Second-order bounds on the C1–C2 π bond order in the pentadienyl radical

The pentadienyl radical, C₅H₇, is the planar all-trans zigzag CH₂–CH–CH–CH–CH₂, numbered 1 to 5 in that order. Its chain bonds lie in the yz plane at ±30° to +y, with the even atoms towards +z, and all its angles are 120°. Its bonds, and their symmetric copies, are C1–C2 = 1.37, C2–C3 = 1.42 and C–H = 1.09 Å. Ĥ is the Coulomb Hamiltonian of 5 π electrons (32 more are frozen) in 5 orbitals: π₁² π₂² π₃¹ of Hartree–Fock (ROHF) in cc-pVDZ, and the 2 virtual π combinations closest to the STO-3G space. Its rounded integrals define a finite-basis problem, not the continuum one. Energies are in Eh, with totals counted from E(ROHF) = −193.351 Eh. The spin-averaged Fock levels are π₁ −0.445 (25% each on C2 and C4), π₂ −0.360 (26% each on C1 and C5), π₃ −0.097 (57% on C3), π₄ 0.272 (26% each on C2 and C4) and π₅ 0.390 (25% each on C2 and C4). Percentages are uncertified weights of orbitals on atoms and, below, of vectors in excitations i → a of the ROHF determinant (only the largest are listed).

ψ is the lowest of 39 ²B₁ states (in C₂v), and A is the C1–C2 π bond order, ½(u†v + v†u) summed over spin, for their atomic p_x orbitals u and v, averaged over its C₂v images. Operators are projected on these states. Atomic orbitals are the valence STO-3G functions, projected on the active orbitals and Löwdin-orthogonalized. Enclose ⟨A⟩ in ψ with a width quadratic in the error of the trial states φ: Ritz vectors in the Hartree–Fock determinant's Krylov spaces. A sharp floor under the second level may be used. Bounds are rounded outwards. Widths are taken from the printed bounds; other table entries, intermediate steps and diagnostics use unrounded values.

As exceptions, shares of the width and ratios quoted in the text come from the printed numbers. The bound s on the sine of φ's angle to ψ is rounded up.

The one-electron matrix of A has the rounded eigenvalues −0.25 (×2), 0, 0.25 (×2). Filling the unrounded ones from either end with 3 up spins and 2 down spins gives A₋ = −1 ≤ A ≤ A₊ = 1. The second ²B₁ level (53% π₁ → π₃), rounded down, is β = 0.121. A verified Cholesky factorization of Ĥ − β plus a rank-one term proves that only ψ lies below it (this step needs the whole matrix, and is not timed below). Let E and a be the means in φ, r = (Ĥ − E)φ, σ = ‖r‖ and f = (A − a)φ. By Temple and Eckart, the sine of φ's angle to ψ is at most s = σ/√(σ² + (β − E)²).

For x ⊥ φ, subtracting [Ĥ, |x⟩⟨φ| − |φ⟩⟨x|] from A leaves ⟨A⟩ unchanged since ψ is an eigenstate (the hypervirial theorem). In φ, the mean becomes a′ = a − 2⟨r, x⟩ and the spread ρ = ‖f − Kx‖, where K is Ĥ − E projected off φ. Splitting ψ along and across φ then puts ⟨A⟩ between a′ ∓ 2sρ + s²(A∓ − a′ ∓ 2σ‖x‖), and solving Kx ≈ f removes the term linear in s.

Krylov 6 has E = −0.0619 and σ = 0.007704, so s = 0.007704/√(0.007704² + 0.1829²) ≈ 0.0421. It has a = 0.78315, ‖f‖ = 0.3117 and ⟨r, f⟩ = 0.000765. On f, K has mean 0.53073 and root mean square 0.60245, so the best multiple is x = (0.53073/0.60245²) f = 1.46 f, with ρ = 0.3117×√(1 − (0.53073/0.60245)²) ≈ 0.15. With x minimizing ρ among m vectors f, Kf, …:
m | ms | ρ | ‖x‖ | a′ | 2sρ | lower | upper
0 | – | 0.312 | 0 | 0.78315 | 0.0262 | 0.753 | 0.810
1 | 0.5 | 0.148 | 0.456 | 0.78091 | 0.0124 | 0.765 | 0.794
2 | 1 | 0.0847 | 0.787 | 0.77851 | 0.00713 | 0.768 | 0.787
4 | 2 | 0.0106 | 1.08 | 0.77752 | 0.000893 | 0.7734 | 0.7789
8 | 4 | 0.000263 | 1.09 | 0.77736 | 2.21×10⁻⁵ | 0.7741 | 0.7779

At m = 8 the bounds are 0.77736 − 2.21×10⁻⁵ − 0.00177×(1.777 + 0.017) and 0.77736 + 2.21×10⁻⁵ + 0.00177×(0.223 + 0.017). The two terms in ρ are then 1.2% of the width, against 92% at m = 0. The last x is 43% π₁ → π₃, 24% π₃ → π₅ and 18% π₂ → π₄, and its largest contributions to a′ − a are −0.0047 (π₁ → π₃), −0.0022 (π₃ → π₅) and 0.0019 (π₂ → π₄).

Diagonalization gives 0.777298, from which these errors are counted. Each row uses the first m within 15% of its best width, and the last column divides its width by 0.0980, the distance from ROHF's 0.8753 to the uncertified true 0.7773 (A₋ or A₊ marks a bound no better than that):
φ | dimension | σ | s | error of a | of the last a′ | width at m = 0 | m used | lower | upper | relative width
ROHF | 1 | 0.196 | 0.851 | 0.098 | 0.060 | 1.8 | 0 | −0.8 | A₊ | 18
Krylov 2 | 2 | 0.0765 | 0.402 | 0.042 | 0.0099 | 0.71 | 4 | 0.45 | 0.87 | 4.3
Krylov 4 | 4 | 0.0199 | 0.109 | 0.020 | 0.00088 | 0.17 | 8 | 0.756 | 0.782 | 0.27
Krylov 6 | 6 | 0.00770 | 0.0421 | 0.0058 | 6.2×10⁻⁵ | 0.057 | 8 | 0.7741 | 0.7779 | 0.039
Krylov 8 | 8 | 0.00120 | 0.00654 | 0.00016 | 1.2×10⁻⁶ | 0.0084 | 8 | 0.777221 | 0.777312 | 0.00093

For ROHF the commutator gains less than 15%. From Krylov 2 to Krylov 8, s falls 61-fold, the plain width 85-fold and the corrected one 4600-fold. The ROHF value, 0.8752672, is first excluded by Krylov 2, and Krylov 8 proves that correlation in this space lowers ⟨A⟩ by 0.097955 to 0.098047. Of the uncertified shift, −0.0980, changes of occupation (chiefly π₁ −0.064, π₂ −0.094, π₃ +0.004, π₄ +0.095 and π₅ +0.059) supply −0.0703. The other −0.0277 is off-diagonal, A_pq times the density matrix, with its largest terms from π₁–π₃ (2×0.112×(−0.0680) ≈ −0.015) and π₃–π₅ (2×0.121×(−0.0517) ≈ −0.013).

Changing C2–C3 from 1.42 Å, with new orbitals, Krylov 8 gives:
C2–C3 | ROHF | range | s | m | ρ | a′ | lower | upper
1.20 Å | 0.744 | [−1, 1] | 0.0046 | 8 | 0.00018 | 0.670734 | 0.670697 | 0.670743
1.60 Å | 0.951 | [−1, 1] | 0.0070 | 8 | 0.00018 | 0.85602 | 0.85593 | 0.85604
1.70 Å | 0.968 | [−1, 1] | 0.0056 | 8 | 0.00011 | 0.881939 | 0.881880 | 0.881945

So ⟨A⟩ rises at each step from 1.20 Å to 1.70 Å.